Free energy of the Ising antiferromagnet in a field on the edge-decorated honeycomb lattice

The infinite edge-decorated honeycomb lattice has sites A to E in each cell (x,y). The bonds are A–B, A–C, A–E(0,−1), B–D(−1,0), C–D, D–E and their translates, where a bare letter means cell 0. Each site has a spin + or −, and δᵢⱼ is 1 for equal spins and 0 otherwise, while uᵢ is 1 for + and 0 for −. The Boltzmann weight has a factor (1/10)^δᵢⱼ for each bond and 4^uᵢ for each site. Up to a shift of the energy's zero, that is H = −ΣJσᵢσⱼ − hΣσᵢ with βJ = −1.151 and βh = 0.693. Z sums these weights on a box of N sites with free boundaries. Bound p = lim (ln Z)/N, which is −βf per site.

Bounds are rounded outwards (lower ones down, upper ones up). Gaps and percentages come from the printed numbers.

Give the states +, − independent probabilities (1/194, 193/194) on A and D; (285/286, 1/286) on B, C and E. By Gibbs–Bogoliubov, p is at least any state's entropy plus its mean log weight, here 0.026878 + 0.010338 ln(1/10) + 0.599964 ln 4, so p ≥ 0.8348.

Order the sites by y, then x, then letter, and write the weight as a product of one factor W per site, which depends on that site and on a few earlier ones, its shield. Summing over the last site turns its W into a number R(shield), and so on backwards, so each site multiplies Z by between min R and max R. Moving a positive factor from some sites in one W to their translates in another leaves p unchanged, and can make R more even. Each site is numbered 0, and its shield 1, 2, … is the first k of its list, but always includes those before the semicolon, with which it interacts.
A: E(0,−1); D(−1,0), E(1,−1), E(−1,0), E(2,−1), E(−2,0), E(3,−1)
B: A, D(−1,0);
C: A; E(1,−1), E(−1,0), E(2,−1), E(−2,0), E(3,−1), E(−3,0)
D: C; E(1,−1), E(−1,0), E(2,−1), E(−2,0), E(3,−1), E(−3,0)
E: D; E(−1,0), E(2,−1), E(1,−1), E(−2,0), E(3,−1), E(−3,0)

With nothing moved, only the sites that interact with site 0 matter.
A: W = (1/10)^δ₀₁ · 4^u₀, so R(+) = 2/5 + 1 = 7/5, R(−) = 4 + 1/10 = 41/10.
B: W = (1/10)^(δ₀₁ + δ₀₂) · 4^u₀, so R(++) = 1/25 + 1 = 26/25, R(+−) = R(−+) = 2/5 + 1/10 = 1/2, R(−−) = 4 + 1/100 = 401/100.
C: W = (1/10)^δ₀₁ · 4^u₀, so R(+) = 2/5 + 1 = 7/5, R(−) = 4 + 1/10 = 41/10.
D: W = (1/10)^δ₀₁ · 4^u₀, so R(+) = 2/5 + 1 = 7/5, R(−) = 4 + 1/10 = 41/10.
E: W = (1/10)^δ₀₁ · 4^u₀, so R(+) = 2/5 + 1 = 7/5, R(−) = 4 + 1/10 = 41/10.
Hence 7/5 × 1/2 × 7/5 × 7/5 × 7/5 ≤ e^(5p) ≤ 41/10 × 401/100 × 41/10 × 41/10 × 41/10, and 0.130 ≤ p ≤ 1.407.

At k = 1, move factors from 1 of A to 0 of E; 1 of B to 0 of A; 2 of B to 0 of D; 1 of C to 0 of A; 1 of D to 0 of C and 1 of E to 0 of D.
A: W = (1/10)^δ₀₁ · 4^u₀ · (5/9)^u₁ · (17/33)^u₀ · (4/17)^u₀, so R(+) = 8/297 + 5/9 = 173/297, R(−) = 16/33 + 1/10 = 193/330.
B: W = (1/10)^(δ₀₁ + δ₀₂) · 4^u₀ · (33/17)^(u₁ + u₂), so R(++) = 0.151 + 3.768 = 3.919, R(+−) = R(−+) = 0.7765 + 0.1941 = 0.9706, R(−−) = 4.000 + 0.010 = 4.010.
C: W = (1/10)^δ₀₁ · 4^u₀ · (17/4)^u₁ · (9/5)^u₀, so R(+) = 153/50 + 17/4 = 731/100, R(−) = 36/5 + 1/10 = 73/10.
D: W = (1/10)^δ₀₁ · 4^u₀ · (17/33)^u₀ · (5/9)^u₁ · (4/17)^u₀, so R(+) = 8/297 + 5/9 = 173/297, R(−) = 16/33 + 1/10 = 193/330.
E: W = (1/10)^δ₀₁ · 4^u₀ · (9/5)^u₀ · (17/4)^u₁, so R(+) = 153/50 + 17/4 = 731/100, R(−) = 36/5 + 1/10 = 73/10.
Hence, rounding outwards, 173/297 × 0.9705 × 73/10 × 173/297 × 73/10 ≤ e^(5p) ≤ 193/330 × 4.010 × 731/100 × 193/330 × 731/100, and 0.572 ≤ p ≤ 0.859.

At k = 2, move factors from 1,2 of A to 2,0 of D; 1,2 of B to 0,2 of A; 1,2 of D to 0,2 of C; 1 of A to 0 of E; 1 of B to 0 of A; 2 of B to 0 of D; 1 of C to 0 of A; 1 of D to 0 of C and 1 of E to 0 of D.
A: W = (1/10)^δ₀₁ · 4^u₀ · 3^δ₁₂ · (29/7)^δ₀₂ · (6/7)^u₁ · (17/33)^u₀ · (7/18)^u₀, so R(++) = 0.854 + 2.571 = 3.425, R(+−) = 0.069 + 3.551 = 3.620, R(−+) = 3.320 + 0.100 = 3.420, R(−−) = 2.404 + 1.243 = 3.647.
B: W = (1/10)^(δ₀₁ + δ₀₂) · 4^u₀ · (7/29)^δ₁₂ · (33/17)^(u₁ + u₂), so R(++) = 0.03638 + 0.90956 ≈ 0.9459, R(+−) = R(−+) = 0.7765 + 0.1941 = 0.9706, R(−−) = 0.9655 + 0.0024 = 0.9679.
C: W = (1/10)^δ₀₁ · 4^u₀ · (7/3)^δ₀₂ · (18/7)^u₁ · (7/5)^u₀, so R(++) = 84/25 + 18/7 = 1038/175, R(+−) = 36/25 + 6 = 186/25, R(−+) = 196/15 + 1/10 = 79/6, R(−−) = 28/5 + 7/30 = 35/6.
D: W = (1/10)^δ₀₁ · 4^u₀ · (1/3)^δ₀₂ · (3/7)^δ₁₂ · (17/33)^u₀ · (5/7)^u₁ · (4/13)^u₀, so R(++) = 0.0065 + 0.3061 = 0.3126, R(+−) = 0.0453 + 0.2381 = 0.2834, R(−+) = 0.2113 + 0.1000 = 0.3113, R(−−) = 0.2717 + 0.0143 = 0.2860.
E: W = (1/10)^δ₀₁ · 4^u₀ · (7/6)^u₀ · (13/4)^u₁, and R = 91/60 + 13/4 = 143/30 always.
Hence, rounding outwards, 3.419 × 0.9459 × 35/6 × 0.2833 × 143/30 ≤ e^(5p) ≤ 3.647 × 0.9706 × 79/6 × 0.3126 × 143/30, and 0.647 ≤ p ≤ 0.849.

Next, arbitrary moved factors are optimized for each side separately, the lower one by a local search. The upper bound is then the Markov entropy decomposition, which replaces the entropy per site by that of a site given its shield. Gaps are relative to Δ = p − 0.0047, the gain over uniformly random states, which is 0.832 at the midpoint of the best bounds.
k | shield states | p ≥ | p ≤ | gap/Δ | time
1 | 12 | 0.836 | 0.857 | 2.5% | 0.1 s
2 | 20 | 0.8370 | 0.8387 | 0.20% | 0.1 s
3 | 36 | 0.83710 | 0.83732 | 0.026% | 0.2 s
4 | 68 | 0.837109 | 0.837132 | 0.0028% | 0.2 s
5 | 132 | 0.8371099 | 0.8371133 | 0.00041% | 0.3 s
6 | 260 | 0.83711000 | 0.83711040 | 4.8×10⁻⁵% | 0.5 s
7 | 516 | 0.837110010 | 0.837110074 | 7.7×10⁻⁶% | 0.9 s

The Bethe approximation, 0.8371086, lies 0.00017% of Δ below the best lower bound. At k = 7, the upper bound is 1.407 with nothing moved, 0.8565 with one-site factors, 0.83711768 with pairs, 0.837110104 with triples and 0.837110074 with four-site factors, as with all factors.

The local distribution that attains the k = 7 upper bound has, uncertified, ⟨δᵢⱼ⟩ = 0.013 and ⟨uᵢ⟩ = 0.600, against 0.009 and 0.600 in the product state. With the weight 4^(uᵢ) changed to w^(uᵢ), w = 2000/501 gives p ≤ 0.835911565 and w = 501/125 gives p ≤ 0.838308599. As p is convex in ln w, with slope ⟨uᵢ⟩, chords to p ≥ 0.837110010 prove 0.599821 ≤ ⟨uᵢ⟩ ≤ 0.599894, averaged over sites.